Turning an unconverged T2′ solve into a rigorous bound

Example 1: SiC at 1.46 Å (triplet), in 6-31G

SiC, with its nuclei 1.46 Å apart along z. We keep 8 electrons in 16 localized ROHF/6-31G orbitals of the triplet, and freeze 12 core electrons. Filled in Hartree–Fock: 1 = sp(Si), 2 = σ(Si–C), 3 = πx(Si–C). Half filled: 4 = πy(Si–C), 5 = sp(C). Empty: 6 = πy*(Si–C), 7 = πx*(Si–C), 8 = σ*(Si–C). Outer (empty, and beyond the valence shells): 9–12 = s, px, py, pz on Si; 13–16 = s, px, py, pz on C.

H is the Hamiltonian in these orbitals, defined by its integrals rounded to doubles, and E₀ is its lowest triplet energy, in this finite basis and not the continuum. Energies are in millihartree, measured from the Hartree–Fock energy, rounded to −326.48020 hartree. Hartree–Fock means the solution that our iterations reach, which need not be the lowest. Bounds are proved, rounding errors included, and other numbers are only computed. The bounds are rounded outwards, and the windows between them come from the printed numbers. A solve can stop short of its optimum, usually by under 0.1 millihartree, so two solves of the same program can differ slightly.

A lower bound L comes from a semidefinite program that writes H − L as a sum of squares, plus terms that vanish at this electron number and spin. The P, Q and G conditions supply the squares O†O in which O is a sum of terms a_p a_q (P), of terms a†_p a†_q (Q), or of terms a†_p a_q and a constant (G). The T2′ condition supplies (C + u)†(C + u) + (C + v)(C + v)†, whose three-body parts cancel. Here C is a sum of cubic terms a†_p a_q a_r, and u and v are sums of single annihilators. We take the state with S_z = S, and use the terms of T2′ that change S_z by ½. The dual program minimizes the energy over one- and two-electron density matrices that give the vanishing terms a zero mean and no allowed square a negative one. No real state need have these relaxed density matrices.

An upper bound comes from a trial state, for which we try two or more choices of orbitals and starting point, suggested by a rough solve with T2′, and keep the most promising. Apart from the bound, we compute the state's second-order perturbation correction, from a random sample of its terms if there are too many to sum.

A selected-CI trial state of about 200,000 determinants in localized orbitals gives E₀ ≤ −123.0, and second-order perturbation theory would lower its energy by less than 0.01. P, Q and G give E₀ ≥ −167.1, so the window between the bounds is 44.1 wide.

An iterative solver never satisfies the identity exactly. Any coefficients prove some bound. Subtract the Q, G and T2′ squares and the vanishing terms from H, choosing the latter so that no one-electron part is left. What remains is a constant c plus a sum over pairs of electrons of one two-electron operator K, which in an exact certificate would be the Gram matrix of the P squares. Each pair contributes at least K's lowest eigenvalue λ for its spin. With 5 electrons of spin up and 3 of spin down, there are 5·4/2 = 10 pairs ↑↑, 5·3 = 15 pairs ↑↓ and 3·2/2 = 3 ↓↓. So E₀ ≥ c + 10 λ(↑↑) + 15 λ(↑↓) + 3 λ(↓↓). In the tables we round c and each λ down, and work out that bound from them.

We add T2′, and solve with an augmented Lagrangian method that works on the squares' coefficients directly. It penalizes the identity's squared error, its Lagrange multipliers are the density matrices, and each step is one quasi-Newton update. We stop after various numbers of steps. The energy of the density matrices is no bound, as they aren't yet feasible or optimal.
steps | energy of the density matrices | c | λ(↑↑) | λ(↑↓) | λ(↓↓) | E₀ ≥
20 | −107.3 | −546.29 | −51.0 | −56.6 | −23.6 | −1976.1
45 | −120.3 | −228.23 | −12.3 | −14.5 | −6.08 | −587.0
75 | −124.6 | −142.77 | −1.76 | −4.15 | −2.19 | −229.2
115 | −127.5 | −129.73 | −0.403 | −1.38 | −0.912 | −157.2
165 | −127.4 | −127.41 | −0.272 | −1.07 | −0.931 | −149.0
225 | −126.1 | −127.82 | −0.199 | −0.556 | −0.334 | −139.2
380 | −125.4 | −127.26 | −0.238 | −0.260 | −0.250 | −134.3
620 | −126.4 | −126.71 | −0.159 | −0.123 | −0.188 | −130.8
860 | −126.5 | −126.62 | −0.0603 | −0.0834 | −0.115 | −128.9

Look at step 75, where the eigenvalues cost about 10·1.76 + 15·4.15 + 3·2.19 = 86.4. That assumes that every pair sits in K's lowest eigenvector. Here are its three lowest for each spin, with their largest components on pairs of orbitals, and the number of pairs that the trial state has in each.
spin | eigenvalue | largest components | pairs in the trial state
↑↑ | −1.76 | 0.80 (7,6) + 0.37 (7,4) − 0.23 (14,6) | 0.013
↑↑ | −1.54 | 0.49 (9,6) + 0.45 (12,6) + 0.43 (8,6) | 0.016
↑↑ | −1.43 | 0.60 (8,6) − 0.33 (13,6) − 0.30 (6,1) | 0.050
↑↓ | −4.15 | 0.77 (6,5) + 0.49 (4,5) − 0.17 (15,5) | 0.11
↑↓ | −3.60 | 0.70 (5,5) + 0.29 (1,5) − 0.27 (5,1) | 0.23
↑↓ | −3.21 | 0.71 (7,5) + 0.52 (3,5) − 0.26 (14,5) | 0.13
↓↓ | −2.19 | 0.76 (5,4) − 0.46 (6,5) + 0.32 (4,1) | 0.001
↓↓ | −1.60 | 0.62 (7,5) − 0.45 (5,3) − 0.29 (7,1) | 0.054
↓↓ | −1.50 | 0.71 (5,2) − 0.49 (8,5) + 0.25 (2,1) | 0.16

One remedy bounds the remainder with P, Q and G in place of P alone. We hold that step's T2′ squares fixed, multiply their sum by a factor θ, and solve the cheaper program for the other squares. Taking θ below 1 leaves a share of H to absorb the error. For an exact certificate it would cost at most (1 − θ) times the gain of T2′ over P, Q and G.
θ | E₀ ≥ | window
1 | −158.7 | 35.7
0.995 | −155.9 | 32.9
0.99 | −154.3 | 31.3
0.97 | −151.1 | 28.1
0.8 | −144.3 | 21.3

Another remedy repairs the identity. From step 75 we stop optimizing the bound, and only minimize the identity's squared error over the coefficients of all the squares.
repair steps | c | λ(↑↑) | λ(↑↓) | λ(↓↓) | E₀ ≥
2 | −138.02 | −1.07 | −3.15 | −1.64 | −200.9
5 | −134.41 | −1.13 | −2.43 | −1.60 | −187.0
10 | −134.71 | −0.511 | −2.00 | −1.01 | −172.9
20 | −136.76 | −0.0496 | −0.0915 | −0.122 | −139.0
40 | −137.02 | −0.0002 | −0.0003 | −0.0002 | −137.1

Such a direct repair can cost the bound more than it needs to. A gradual one first goes on optimizing with the density matrices held fixed, while it raises the penalty on the error in three stages of 40 steps. Here are both, from each stop. From the 30th repair step on we check the bound now and then, until the error is negligible or we reach 300 steps, and give the best.
steps | E₀ ≥, after a direct repair | after a gradual one
20 | −178.5 | −131.5
45 | −155.8 | −129.9
75 | −137.1 | −129.0
115 | −130.5 | −128.2
165 | −129.3 | −127.7
225 | −128.1 | −127.3
380 | −127.1 | −126.9
620 | −126.8 | −126.7
860 | −126.6 | −126.6
A converged solve gives E₀ ≥ −126.6, a window of 3.6.

Example 2: SiC⁻ at 1.48 Å (doublet), in 6-31G*

The definitions and methods carry over from above, with every symbol now referring to this example.

SiC⁻, with its nuclei 1.48 Å apart along z. We keep 9 electrons in 26 localized ROHF/6-31G* orbitals of the doublet, and freeze 12 core electrons. Filled in Hartree–Fock: 1 = sp(Si), 2 = σ(Si–C), 3 = πx(Si–C), 4 = πy(Si–C). Half filled: 5 = sp(C). Empty: 6 = σ*(Si–C), 7 = πx*(Si–C), 8 = πy*(Si–C). Outer (empty, and beyond the valence shells): 9–17 = s, px, py, pz, dxy, dyz, dz², dxz, dx²−y² on Si; 18–26 = s, px, py, pz, dxy, dyz, dz², dxz, dx²−y² on C.

H is the Hamiltonian in these orbitals, defined by its integrals rounded to doubles, and E₀ is its lowest doublet energy, in this finite basis and not the continuum. Energies are in millihartree, measured from the Hartree–Fock energy, rounded to −326.57278 hartree.

A selected-CI trial state of about 1 million determinants in natural orbitals gives E₀ ≤ −229.5, and second-order perturbation theory would lower its energy by 0.66. P, Q and G give E₀ ≥ −289.2, so the window between the bounds is 59.7 wide.

With 5 electrons of spin up and 4 of spin down, there are 5·4/2 = 10 pairs ↑↑, 5·4 = 20 pairs ↑↓ and 4·3/2 = 6 ↓↓. So E₀ ≥ c + 10 λ(↑↑) + 20 λ(↑↓) + 6 λ(↓↓).

We add T2′, and solve with an augmented Lagrangian method that works on the squares' coefficients directly. We stop after various numbers of steps.
steps | energy of the density matrices | c | λ(↑↑) | λ(↑↓) | λ(↓↓) | E₀ ≥
20 | −205.5 | −1003.21 | −36.8 | −48.6 | −29.6 | −2520.9
45 | −225.9 | −376.90 | −10.9 | −18.1 | −8.34 | −898.0
75 | −229.9 | −250.05 | −1.52 | −3.07 | −2.12 | −339.4
115 | −236.0 | −230.71 | −0.840 | −1.61 | −1.07 | −277.8
165 | −233.3 | −234.47 | −0.601 | −1.08 | −0.720 | −266.4
225 | −232.3 | −234.77 | −0.874 | −1.55 | −0.565 | −277.9
380 | −233.1 | −232.75 | −0.363 | −0.843 | −0.894 | −258.7
620 | −233.3 | −233.19 | −0.126 | −0.512 | −0.477 | −247.6

Look at step 115, where the eigenvalues cost about 10·0.840 + 20·1.61 + 6·1.07 = 47.0.
spin | eigenvalue | largest components | pairs in the trial state
↑↑ | −0.840 | 0.51 (16,12) + 0.27 (16,6) − 0.26 (25,12) | 0.031
↑↑ | −0.792 | 0.53 (6,5) + 0.48 (5,1) − 0.41 (15,5) | 0.25
↑↑ | −0.721 | 0.40 (15,9) + 0.34 (18,9) − 0.26 (21,15) | 0.030
↑↓ | −1.61 | 0.79 (5,5) − 0.35 (5,1) + 0.17 (9,5) | 0.25
↑↓ | −1.13 | 0.28 (9,18) − 0.28 (11,20) − 0.23 (10,19) | 0.001
↑↓ | −1.01 | 0.32 (18,11) + 0.28 (8,18) + 0.24 (8,12) | 0.018
↓↓ | −1.07 | 0.36 (20,8) + 0.33 (25,7) + 0.29 (23,8) | 0.002
↓↓ | −0.935 | 0.31 (15,5) + 0.29 (18,5) + 0.29 (20,8) | 0.005
↓↓ | −0.722 | 0.28 (23,20) − 0.23 (24,18) − 0.23 (19,10) | 0.004

One remedy bounds the remainder with P, Q and G in place of P alone.
θ | E₀ ≥ | window
1 | −238.2 | 8.7
0.98 | −235.8 | 6.3
0.97 | −235.9 | 6.4
0.95 | −236.4 | 6.9
0.9 | −238.4 | 8.9

Another remedy repairs the identity. From step 115 we stop optimizing the bound, and only minimize the identity's squared error over the coefficients of all the squares.
repair steps | c | λ(↑↑) | λ(↑↓) | λ(↓↓) | E₀ ≥
2 | −231.98 | −0.455 | −0.900 | −0.529 | −257.8
5 | −233.15 | −0.166 | −0.522 | −0.256 | −246.8
10 | −233.81 | −0.0678 | −0.123 | −0.0633 | −237.4
20 | −233.63 | −0.0083 | −0.0073 | −0.0060 | −233.9
40 | −233.68 | −0.0001 | −0.0001 | −0.0002 | −233.7

steps | E₀ ≥, after a direct repair | after a gradual one
20 | −320.4 | −235.1
45 | −252.1 | −234.3
75 | −235.0 | −233.9
115 | −233.7 | −233.5
165 | −233.5 | −233.4
225 | −233.3 | −233.3
380 | −233.2 | −233.2
620 | −233.2 | −233.2
A converged solve gives E₀ ≥ −233.1, a window of 3.6.

Example 3: CoCN⁻ with its Co–C bond stretched to 3.15 Å (doublet), in 6-31G

The definitions and methods carry over from above, with every symbol now referring to this example.

CoCN⁻, with its Co–C bond stretched from 1.87 to 3.15 Å. Its nuclei are fixed at these points, in Å:
Co 0 0 −1.228
C 0 0 1.922
N 0 0 3.092
We keep 19 electrons in 34 localized ROHF/6-31G orbitals of the doublet, and freeze 22 core electrons. Filled in Hartree–Fock: 1 = dyz(Co), 2 = dxz(Co), 3 = dx²−y²(Co), 4 = s(Co), 5 = sp(C), 6 = σ(C–N), 7 = πx(C–N), 8 = πy(C–N), 9 = sp(N). Half filled: 10 = dxy(Co). Empty: 11 = dz²(Co), 12 = σ*(C–N), 13 = πx*(C–N), 14 = πy*(C–N). Outer (empty, and beyond the valence shells): 15–26 = s, px, py, pz, px′, py′, pz′, dxy, dyz, dz², dxz, dx²−y² on Co; 27–30 = s, px, py, pz on C; 31–34 = s, px, py, pz on N.

H is the Hamiltonian in these orbitals, defined by its integrals rounded to doubles, and E₀ is its lowest doublet energy, in this finite basis and not the continuum. Energies are in millihartree, measured from the Hartree–Fock energy, rounded to −1473.34102 hartree.

A selected-CI trial state of about 500,000 determinants in localized orbitals gives E₀ ≤ −352.1, and second-order perturbation theory would lower its energy by 11.7. P, Q and G give E₀ ≥ −552.6, so the window between the bounds is 200.5 wide.

With 10 electrons of spin up and 9 of spin down, there are 10·9/2 = 45 pairs ↑↑, 10·9 = 90 pairs ↑↓ and 9·8/2 = 36 ↓↓. So E₀ ≥ c + 45 λ(↑↑) + 90 λ(↑↓) + 36 λ(↓↓).

We add T2′, and solve with an augmented Lagrangian method that works on the squares' coefficients directly. We stop after various numbers of steps.
steps | energy of the density matrices | c | λ(↑↑) | λ(↑↓) | λ(↓↓) | E₀ ≥
20 | −355.3 | −1343.59 | −32.6 | −43.7 | −26.3 | −7690.4
45 | −355.2 | −898.81 | −16.2 | −19.8 | −10.4 | −3784.3
75 | −361.5 | −709.50 | −7.92 | −10.9 | −9.81 | −2400.1
115 | −379.0 | −565.61 | −10.2 | −7.69 | −8.89 | −2036.8
165 | −391.7 | −505.05 | −4.50 | −5.68 | −5.23 | −1407.1
225 | −393.4 | −489.71 | −2.64 | −5.64 | −3.87 | −1255.5
380 | −402.2 | −448.03 | −1.39 | −3.78 | −2.13 | −927.5
620 | −414.4 | −423.81 | −0.587 | −3.01 | −1.41 | −771.9
860 | −414.6 | −413.04 | −0.123 | −1.01 | −0.659 | −533.2

Look at step 115, where the eigenvalues cost about 45·10.2 + 90·7.69 + 36·8.89 = 1471.1.
spin | eigenvalue | largest components | pairs in the trial state
↑↑ | −10.2 | 0.98 (11,10) − 0.12 (24,22) − 0.11 (22,11) | 0.33
↑↑ | −5.55 | 0.88 (11,3) − 0.33 (26,11) + 0.29 (26,24) | 0.50
↑↑ | −5.39 | 0.87 (11,2) − 0.37 (25,11) + 0.25 (25,24) | 0.32
↑↓ | −7.69 | 0.96 (11,10) − 0.13 (11,11) + 0.11 (10,11) | 0.43
↑↓ | −7.59 | 0.87 (11,11) − 0.26 (11,18) + 0.15 (11,10) | 0.26
↑↓ | −6.77 | 0.66 (11,17) + 0.44 (11,16) + 0.44 (11,20) | 0.011
↓↓ | −8.89 | 0.99 (11,10) − 0.09 (24,10) + 0.06 (30,10) | 0.38
↓↓ | −3.74 | 0.54 (20,4) − 0.31 (18,17) + 0.30 (20,18) | 0.001
↓↓ | −3.70 | 0.36 (19,18) + 0.30 (19,4) − 0.28 (18,16) | 0.001

One remedy bounds the remainder with P, Q and G in place of P alone.
θ | E₀ ≥ | window
1 | −605.0 | 252.9
0.995 | −586.1 | 234.0
0.98 | −557.3 | 205.2
0.97 | −547.6 | 195.5
0.95 | −536.8 | 184.7

Another remedy repairs the identity. From step 115 we stop optimizing the bound, and only minimize the identity's squared error over the coefficients of all the squares.
repair steps | c | λ(↑↑) | λ(↑↓) | λ(↓↓) | E₀ ≥
2 | −553.09 | −8.25 | −6.41 | −8.17 | −1795.4
5 | −541.33 | −7.37 | −6.21 | −7.31 | −1695.1
10 | −504.90 | −6.17 | −5.49 | −6.48 | −1510.0
20 | −500.62 | −2.00 | −6.76 | −3.31 | −1318.2
40 | −504.42 | −0.585 | −2.23 | −4.10 | −879.1
80 | −510.62 | −0.160 | −0.177 | −0.206 | −541.2
160 | −511.71 | −0.0012 | −0.0026 | −0.0028 | −512.1

steps | E₀ ≥, after a direct repair | after a gradual one
20 | −731.7 | −502.2
45 | −631.8 | −477.7
75 | −559.0 | −472.0
115 | −511.8 | −456.8
165 | −487.8 | −445.2
225 | −465.5 | −434.9
380 | −435.9 | −422.1
620 | −419.4 | −416.5
860 | −415.2 | −414.4
A converged solve gives E₀ ≥ −412.1, a window of 60.0.

Example 4: BC⁻ at 3.45 Å (triplet), in 6-311G

The definitions and methods carry over from above, with every symbol now referring to this example.

BC⁻, with its nuclei 3.45 Å apart along z. We keep 8 electrons in 24 localized ROHF/6-311G orbitals of the triplet, and freeze 4 core electrons. Filled in Hartree–Fock: 1 = s(B), 2 = px(B), 3 = s(C). Half filled: 4 = py(C), 5 = pz(C). Empty: 6 = py(B), 7 = pz(B), 8 = px(C). Outer (empty, and beyond the valence shells): 9–16 = s, s′, px, py, pz, px′, py′, pz′ on B; 17–24 = s, s′, px, py, pz, px′, py′, pz′ on C.

H is the Hamiltonian in these orbitals, defined by its integrals rounded to doubles, and E₀ is its lowest triplet energy, in this finite basis and not the continuum. Energies are in millihartree, measured from the Hartree–Fock energy, rounded to −62.13372 hartree.

A selected-CI trial state of about 1 million determinants in localized orbitals gives E₀ ≤ −187.1, and second-order perturbation theory would lower its energy by less than 0.01. P, Q and G give E₀ ≥ −247.8, so the window between the bounds is 60.7 wide.

With 5 electrons of spin up and 3 of spin down, there are 5·4/2 = 10 pairs ↑↑, 5·3 = 15 pairs ↑↓ and 3·2/2 = 3 ↓↓. So E₀ ≥ c + 10 λ(↑↑) + 15 λ(↑↓) + 3 λ(↓↓).

We add T2′, and solve with an augmented Lagrangian method that works on the squares' coefficients directly. We stop after various numbers of steps.
steps | energy of the density matrices | c | λ(↑↑) | λ(↑↓) | λ(↓↓) | E₀ ≥
20 | −99.9 | −795.39 | −42.3 | −46.3 | −23.4 | −1983.1
45 | −131.3 | −373.46 | −27.7 | −27.2 | −12.8 | −1096.9
75 | −168.5 | −294.42 | −12.5 | −14.8 | −5.88 | −659.1
115 | −204.3 | −232.26 | −5.82 | −5.60 | −3.53 | −385.1
165 | −203.0 | −221.65 | −2.22 | −3.47 | −1.36 | −300.0
225 | −215.4 | −211.01 | −1.12 | −1.22 | −1.60 | −245.4
380 | −206.0 | −213.41 | −0.752 | −1.04 | −0.782 | −238.9
620 | −211.2 | −207.57 | −1.31 | −1.38 | −1.06 | −244.6
860 | −209.3 | −209.46 | −0.369 | −0.527 | −0.245 | −221.8

Look at step 165, where the eigenvalues cost about 10·2.22 + 15·3.47 + 3·1.36 = 78.3.
spin | eigenvalue | largest components | pairs in the trial state
↑↑ | −2.22 | 0.79 (7,6) + 0.24 (21,6) − 0.20 (23,7) | 0.007
↑↑ | −1.67 | 0.57 (8,7) − 0.31 (19,7) + 0.27 (18,8) | 0.068
↑↑ | −1.54 | 0.30 (24,6) + 0.29 (17,12) − 0.28 (23,7) | 0.001
↑↓ | −3.47 | 0.64 (6,7) − 0.63 (7,6) + 0.20 (13,12) | 0.002
↑↓ | −2.42 | 0.64 (7,5) − 0.28 (7,7) + 0.26 (3,3) | 0.064
↑↓ | −2.08 | 0.69 (3,3) + 0.41 (10,18) − 0.23 (7,5) | 0.47
↓↓ | −1.36 | 0.49 (6,4) − 0.29 (16,3) − 0.24 (24,1) | 0.001
↓↓ | −1.35 | 0.90 (6,1) + 0.28 (4,3) + 0.12 (23,1) | 0.007
↓↓ | −1.28 | 0.90 (4,3) + 0.27 (5,4) − 0.25 (6,1) | 0.080

One remedy bounds the remainder with P, Q and G in place of P alone.
θ | E₀ ≥ | window
1 | −232.2 | 45.1
0.99 | −229.4 | 42.3
0.98 | −228.0 | 40.9
0.97 | −227.1 | 40.0
0.8 | −225.8 | 38.7

Another remedy repairs the identity. From step 165 we stop optimizing the bound, and only minimize the identity's squared error over the coefficients of all the squares.
repair steps | c | λ(↑↑) | λ(↑↓) | λ(↓↓) | E₀ ≥
2 | −220.34 | −2.15 | −2.57 | −1.25 | −284.2
5 | −219.34 | −1.79 | −2.01 | −1.11 | −270.8
10 | −220.18 | −1.62 | −1.40 | −0.954 | −260.3
20 | −221.09 | −0.880 | −0.567 | −0.221 | −239.1
40 | −222.11 | −0.183 | −0.112 | −0.0528 | −225.8
80 | −222.08 | −0.0018 | −0.0019 | −0.0011 | −222.2
160 | −222.09 | −0.0001 | −0.0001 | −0.0001 | −222.1

steps | E₀ ≥, after a direct repair | after a gradual one
20 | −449.6 | −243.9
45 | −376.0 | −240.0
75 | −303.8 | −230.8
115 | −255.6 | −222.9
165 | −222.1 | −213.7
225 | −213.7 | −211.5
380 | −210.8 | −210.2
620 | −210.1 | −209.8
860 | −209.8 | −209.7
A converged solve gives E₀ ≥ −209.7, a window of 22.6.

Example 5: MgC at 4.15 Å (triplet), in 6-31+G

The definitions and methods carry over from above, with every symbol now referring to this example.

MgC, with its nuclei 4.15 Å apart along z. We keep 6 electrons in 24 localized ROHF/6-31+G orbitals of the triplet, and freeze 12 core electrons. Filled in Hartree–Fock: 1 = s(Mg), 2 = s(C). Half filled: 3 = px(C), 4 = py(C). Empty: 5 = px(Mg), 6 = py(Mg), 7 = pz(Mg), 8 = pz(C). Outer (empty, and beyond the valence shells): 9–16 = s, s′, px, py, pz, px′, py′, pz′ on Mg; 17–24 = s, s′, px, py, pz, px′, py′, pz′ on C.

H is the Hamiltonian in these orbitals, defined by its integrals rounded to doubles, and E₀ is its lowest triplet energy, in this finite basis and not the continuum. Energies are in millihartree, measured from the Hartree–Fock energy, rounded to −237.27499 hartree.

A selected-CI trial state of about 20,000 determinants in natural orbitals gives E₀ ≤ −73.85, and second-order perturbation theory would lower its energy by less than 0.01. P, Q and G give E₀ ≥ −87.16, so the window between the bounds is 13.31 wide.

With 4 electrons of spin up and 2 of spin down, there are 4·3/2 = 6 pairs ↑↑, 4·2 = 8 pairs ↑↓ and 2·1/2 = 1 ↓↓. So E₀ ≥ c + 6 λ(↑↑) + 8 λ(↑↓) + 1 λ(↓↓).

We add T2′, and solve with an augmented Lagrangian method that works on the squares' coefficients directly. We stop after various numbers of steps.
steps | energy of the density matrices | c | λ(↑↑) | λ(↑↓) | λ(↓↓) | E₀ ≥
20 | −61.6 | −260.463 | −44.2 | −40.7 | −12.0 | −863.27
45 | −68.8 | −212.859 | −9.47 | −10.4 | −4.73 | −357.61
75 | −73.0 | −99.946 | −3.67 | −4.22 | −2.52 | −158.25
115 | −74.1 | −85.486 | −2.47 | −3.22 | −2.14 | −128.21
165 | −73.7 | −78.156 | −1.07 | −1.89 | −1.75 | −101.45
225 | −74.4 | −77.885 | −1.10 | −2.43 | −1.17 | −105.10
380 | −74.5 | −75.617 | −0.363 | −0.673 | −0.533 | −83.72
620 | −74.5 | −74.660 | −1.17 | −1.46 | −0.928 | −94.29
860 | −74.4 | −75.017 | −0.645 | −0.684 | −0.487 | −84.85

Look at step 115, where the eigenvalues cost about 6·2.47 + 8·3.22 + 1·2.14 = 42.7.
spin | eigenvalue | largest components | pairs in the trial state
↑↑ | −2.47 | 0.32 (16,9) − 0.29 (20,15) + 0.29 (16,10) | 0.000
↑↑ | −2.18 | 0.41 (12,6) + 0.37 (10,8) + 0.27 (24,7) | 0.000
↑↑ | −2.06 | 0.66 (24,6) − 0.45 (7,6) + 0.18 (21,6) | 0.000
↑↓ | −3.22 | 0.56 (1,5) − 0.56 (5,1) + 0.23 (14,10) | 0.000
↑↓ | −3.05 | 0.42 (1,9) − 0.31 (9,10) + 0.21 (10,9) | 0.044
↑↓ | −2.85 | 0.63 (6,1) − 0.41 (1,6) + 0.26 (12,1) | 0.001
↓↓ | −2.14 | 0.29 (14,5) − 0.28 (11,5) + 0.28 (16,1) | 0.000
↓↓ | −1.80 | 0.42 (16,15) + 0.36 (18,6) − 0.29 (23,10) | 0.000
↓↓ | −1.69 | 0.35 (22,1) − 0.32 (11,9) + 0.31 (22,7) | 0.000

One remedy bounds the remainder with P, Q and G in place of P alone.
θ | E₀ ≥ | window
1 | −82.69 | 8.84
0.995 | −80.88 | 7.03
0.99 | −80.38 | 6.53
0.98 | −80.04 | 6.19
0.97 | −79.90 | 6.05

Another remedy repairs the identity. From step 115 we stop optimizing the bound, and only minimize the identity's squared error over the coefficients of all the squares.
repair steps | c | λ(↑↑) | λ(↑↓) | λ(↓↓) | E₀ ≥
2 | −78.705 | −1.51 | −2.66 | −0.948 | −110.00
5 | −81.251 | −1.27 | −1.40 | −0.212 | −100.29
10 | −80.621 | −1.06 | −0.942 | −0.275 | −94.80
20 | −78.639 | −0.799 | −0.585 | −0.104 | −88.22
40 | −79.539 | −0.0296 | −0.0256 | −0.0091 | −79.94
80 | −79.515 | −0.0005 | −0.0004 | −0.0001 | −79.53
160 | −79.515 | −0.0001 | −0.0001 | −0.0001 | −79.52

steps | E₀ ≥, after a direct repair | after a gradual one
20 | −134.30 | −83.00
45 | −97.96 | −78.90
75 | −84.21 | −77.62
115 | −79.52 | −76.57
165 | −77.27 | −76.05
225 | −76.38 | −75.69
380 | −75.41 | −75.03
620 | −74.93 | −74.72
860 | −74.69 | −74.60
A converged solve gives E₀ ≥ −74.43, a window of 0.58.